The best shape of cluster for the spinless t–V model on the Lieb lattice at n = 1/2

Spinless fermions move on an infinite two-dimensional lattice with sites A, B and C in each cell. Each cell's bonds, with the far end's cell offset in brackets, are A–B, A–C, B–A(1,0), C–A(0,1). Coordination numbers are 4 for A, and 2 for B and C.

  H = Σ_bonds [−t T_ij + V q_i q_j],

with T_ij = c†_i c_j + h.c. and q_i = n_i − ½. Here t = 1 and V = −1. There are n = 1/2 fermions per site, or 3/2 per cell, and e is the ground-state energy per site.

Which of these clusters of five sites gives the highest lower bound on e? Sites are named by position, so B10 is site B of cell (1,0).
  (a) A00 B00 C00 A01 A10
  (b) A00 B00 C00 A01 B01
  (c) A01 B01 C10 A11 C11
  (d) B01 C10 A11 B11 C11

Bounds are rounded outwards (lower ones down, upper ones up), and a tiny safety margin can shift even round values. Gaps come from the printed numbers.

Averaging a ground state over the lattice's symmetries keeps its energy and gives equivalent terms equal means. The equivalent sites are B ~ C. So if a cluster operator h has the same total coefficient, for each type of term, as one cell of H, then 3e = ⟨h⟩, which is at least the lowest level λ of h over all sectors of particle number. Particle–hole symmetry makes a chemical potential unnecessary. A cluster's means refer to the lowest state of h, or to a mixture if there are several. A cell has four bonds, so with the sites numbered as listed, equal weights are:
cluster | bonds | shape | weight of a bond | of a site (A, B)
(a) | 12 13 25 34 | path | 1 | 1/3, 1
(b) | 12 13 34 45 | path | 1 | 1/2, 2/3
(c) | 12 24 34 45 | tree | 1 | 1/2, 2/3
(d) | 13 23 34 35 | star | 1 | 1, 1/2

Upper bounds come from trial states. Uncorrelated sites, filled at random, have energy 0. A Hartree–Fock state in a tripled cell (densities that differ by up to 0.44 on equivalent sites) gives e ≤ −0.5698. Separate strips holding 15/16 of the bonds, in matrix-product states of bond dimension 120, give e ≤ −0.5605. Large domains of trial states with densities 1/3 and 2/3 give e ≤ −0.5806. A gap is the distance from a lower bound to −0.5806, relative to the energy 0.5806 gained over the uncorrelated sites.

N lists the particle numbers in one optimal mixture, with uncertified probabilities.
cluster | equal weights | optimized weights | gap | N | seconds
(a) | −0.7674 | −0.7577 | 31% | 2 (0.50), 3 (0.50) | <0.1
(b) | −0.7674 | −0.7577 | 31% | 2 (0.50), 3 (0.50) | <0.1
(c) | −0.7310 | −0.6798 | 17% | 1 (0.16), 2 (0.34), 3 (0.34), 4 (0.16) | <0.1
(d) | −0.6287 | −0.6287 | 8.3% | 1 (0.50), 4 (0.50) | <0.1

Cluster (d) is best either way. Reweighting helps (c) most, by 0.0512.

The weights of (b) round to
  h = −1.42(T_12 + T_45)/2 − 2.58(T_13 + T_34)/2 − 1.56(q_1 q_2 + q_4 q_5)/2 − 2.44(q_1 q_3 + q_3 q_4)/2.
With 0, 1, 2, … fermions the lowest levels are about −1.00, −1.93, −2.273, −2.273, −1.93, −1.00. The proved minimum gives e ≥ −2.2731/3 = −0.7577.

The weights of (c) round to
  h = −0.29 T_12 − 1.26 T_24 − 2.45(T_34 + T_45)/2 − 0.63 q_1 q_2 − 1.09 q_2 q_4 − 2.28(q_3 q_4 + q_4 q_5)/2.
The levels are about −1.00, −2.041, −2.039, −2.039, −2.041, −1.00. The proved minimum gives e ≥ −2.0412/3 = −0.6804. A separate certificate, not shown, has less rounded coefficients, and its own minimum over all particle numbers gives −0.6798.

For (d) the weights round to
  h = −4(T_13 + T_23 + T_34 + T_35)/4 − 4(q_1 q_3 + q_2 q_3 + q_3 q_4 + q_3 q_5)/4.
The levels are about −1.00, −1.886, −1.77, −1.77, −1.886, −1.00. The proved minimum gives e ≥ −1.8861/3 = −0.6287.

The gap 0.0481 of (d) splits among the terms of H by the difference of their uncertified means:
term | coefficient per site | mean in the bound | in the best trial state | part of the gap
T_ij | −4/3 | 0.468 | 0.469 | −0.001
q_i q_j | −4/3 | 0.003 | −0.034 | 0.049

Two shapes can share H, each adding its own λ. Pairing (d) with (a), (b) or (c) gains nothing at this precision.

Result: −0.6287 ≤ e ≤ −0.5806, a gap of 8.3%. The lower bound comes from cluster (d), as worked above. The best single-domain mean-field energy found, −0.5698, is too high by 0.0108 to 0.0589.

With V tripled, the optimized bounds become (a) −1.0001, (b) −1.0001, (c) −1.0001 and (d) −1.0001, so now (a), (b), (c) and (d) tie for best.